Local energies of the spin-½ XX two-sublattice chain with a staggered field along z

Each cell n ∈ ℤ has spins aₙ and bₙ of length ½ (ħ = 1), and

H = Σₙ [aˣₙbˣₙ + aʸₙbʸₙ + bˣₙaˣₙ₊₁ + bʸₙaʸₙ₊₁ + 0.5 aᶻₙ − 0.5 bᶻₙ].

Bound the ground-state energy per cell, e, by Barta's inequality with Jastrow functions.

Bounds are rounded outwards (lower ones down, upper ones and ⟨H⟩ up), but a fraction's decimal after ≈ is rounded to the nearest. Gaps come from the printed bounds.

Turning every aₙ by π about z leaves no positive off-diagonal element. The ground state is then nonnegative, so for any ψ > 0, e is an average of the local energy Hψ/ψ per cell over configurations, and at least its minimum. A pattern lists the sites in the order a₁, b₁, a₂, … and repeats.

For ψ = 1 the local energy is 0 on ↑↑, −0.5 on ↑↓, −1.5 on ↓↑, −0.25 on ↑↑↑↓, −1 on ↑↑↓↑↓↑ and −5/6 on ↑↑↓↑↓↓, and a search of all patterns finds nothing lower than −1.5.

For ψ = Πₙ u^(bᶻₙ), lowering aᶻₙ and raising bᶻₙ multiplies ψ by u; lowering bᶻₙ and raising aᶻₙ₊₁, by u⁻¹.

pattern | local energy | at u = 8/5
↑↑ | 0 | 0.0000
↑↓ | 0.5 − u | −1.1000
↓↑ | −0.5 − u⁻¹ | −1.1250
↑↑↑↓ | 0.25 − 0.5u | −0.5500
↑↑↓↑↓↑ | −1/3 − (2/3)u⁻¹ | −0.7500

Each piece of the local energy depends on at most two consecutive spins, so a configuration is a path through overlapping words, and the lowest is a cycle. The table shows a few, including the lowest from a search of them all, the pattern ↓↑, so e ≥ −1.125.

For ψ = Πₙ u^(bᶻₙ) v^(2 (aᶻₙbᶻₙ + bᶻₙaᶻₙ₊₁)), lowering aᶻₙ and raising bᶻₙ multiplies ψ by u v^(−2bᶻₙ₋₁ + 2aᶻₙ₊₁); lowering bᶻₙ and raising aᶻₙ₊₁, by u⁻¹ v^(−2aᶻₙ + 2bᶻₙ₊₁).

pattern | local energy | at u = 15/8, v = 5/6
↑↑ | 0 | 0.0000
↑↓ | 0.5 − uv² | −0.8021
↓↑ | −0.5 − u⁻¹v² | −0.8704
↑↑↑↓ | 0.25 − 0.5u | −0.6875
↑↑↓↓ | −0.25(u⁻¹v⁻² + uv⁻²) | −0.8670
↑↑↓↑↓↓ | −1/6 − (1/3)u⁻¹ − (1/6)(u⁻¹v² + uv⁻²) | −0.8562

With words of four spins, the search finds no cycle below the pattern ↓↑, so e ≥ −47/54 ≈ −0.8704.

A matrix-product state of bond dimension 32 gives e ≤ −0.8388. Each row below optimizes one factor for every product of z components of its type, but for the conserved total, whose factor affects only ⟨H⟩ and is tuned for that. Distances count places in the order above. The factors printed above were simplified, so a row of the same type can do better. A gap is the distance to −0.8388 as a fraction of |e| ≈ 0.8388.

products | factors | e ≥ | gap | some lowest patterns | ⟨H⟩ in ψ | time without ⟨H⟩
one site | 1 | −1.119 | 33% | ↑↓, ↓↑ | −0.590 | 0.01 s
pairs, distance ≤ 1 | 3 | −0.867 | 3.4% | ↑↓, ↓↑, ↑↑↓↓ | −0.693 | 0.02 s
pairs, distance ≤ 2 | 5 | −0.867 | 3.4% | ↑↓, ↓↑, ↑↑↓↓ | −0.670 | 0.01 s
pairs, distance ≤ 3 | 7 | −0.858 | 2.3% | ↑↓, ↓↑, ↑↑↓↓ | −0.715 | 0.02 s
pairs, distance ≤ 4 | 9 | −0.858 | 2.3% | ↑↓, ↓↑, ↑↑↓↓ | −0.712 | 0.04 s
pairs, distance ≤ 5 | 11 | −0.856 | 2.1% | ↑↓, ↓↑, ↑↑↓↑↓↓ | −0.736 | 0.1 s
pairs, distance ≤ 6 | 13 | −0.856 | 2.1% | ↑↓, ↓↑, ↑↑↓↑↓↓ | not computed | 0.3 s
degree ≤ 4, distance ≤ 2 | 7 | −0.867 | 3.4% | ↑↓, ↓↑, ↑↑↓↓ | −0.721 | 0.02 s
degree ≤ 4, distance ≤ 3 | 15 | −0.8441 | 0.63% | ↑↓, ↓↑, ↑↑↓↓ | −0.772 | 0.07 s

So local energies and that state give −0.8441 ≤ e ≤ −0.8388. The lower bound comes from the optimized factors of the row “degree ≤ 4, distance ≤ 3”, by a separate certificate that is not printed. For comparison, locally translation-invariant density matrices on eight spins give e ≥ −0.8401 (0.3 s), a gap of 0.0013, which is 4.1 times narrower than the 0.0053 of local energies. Altogether, with those density matrices, −0.8401 ≤ e ≤ −0.8388.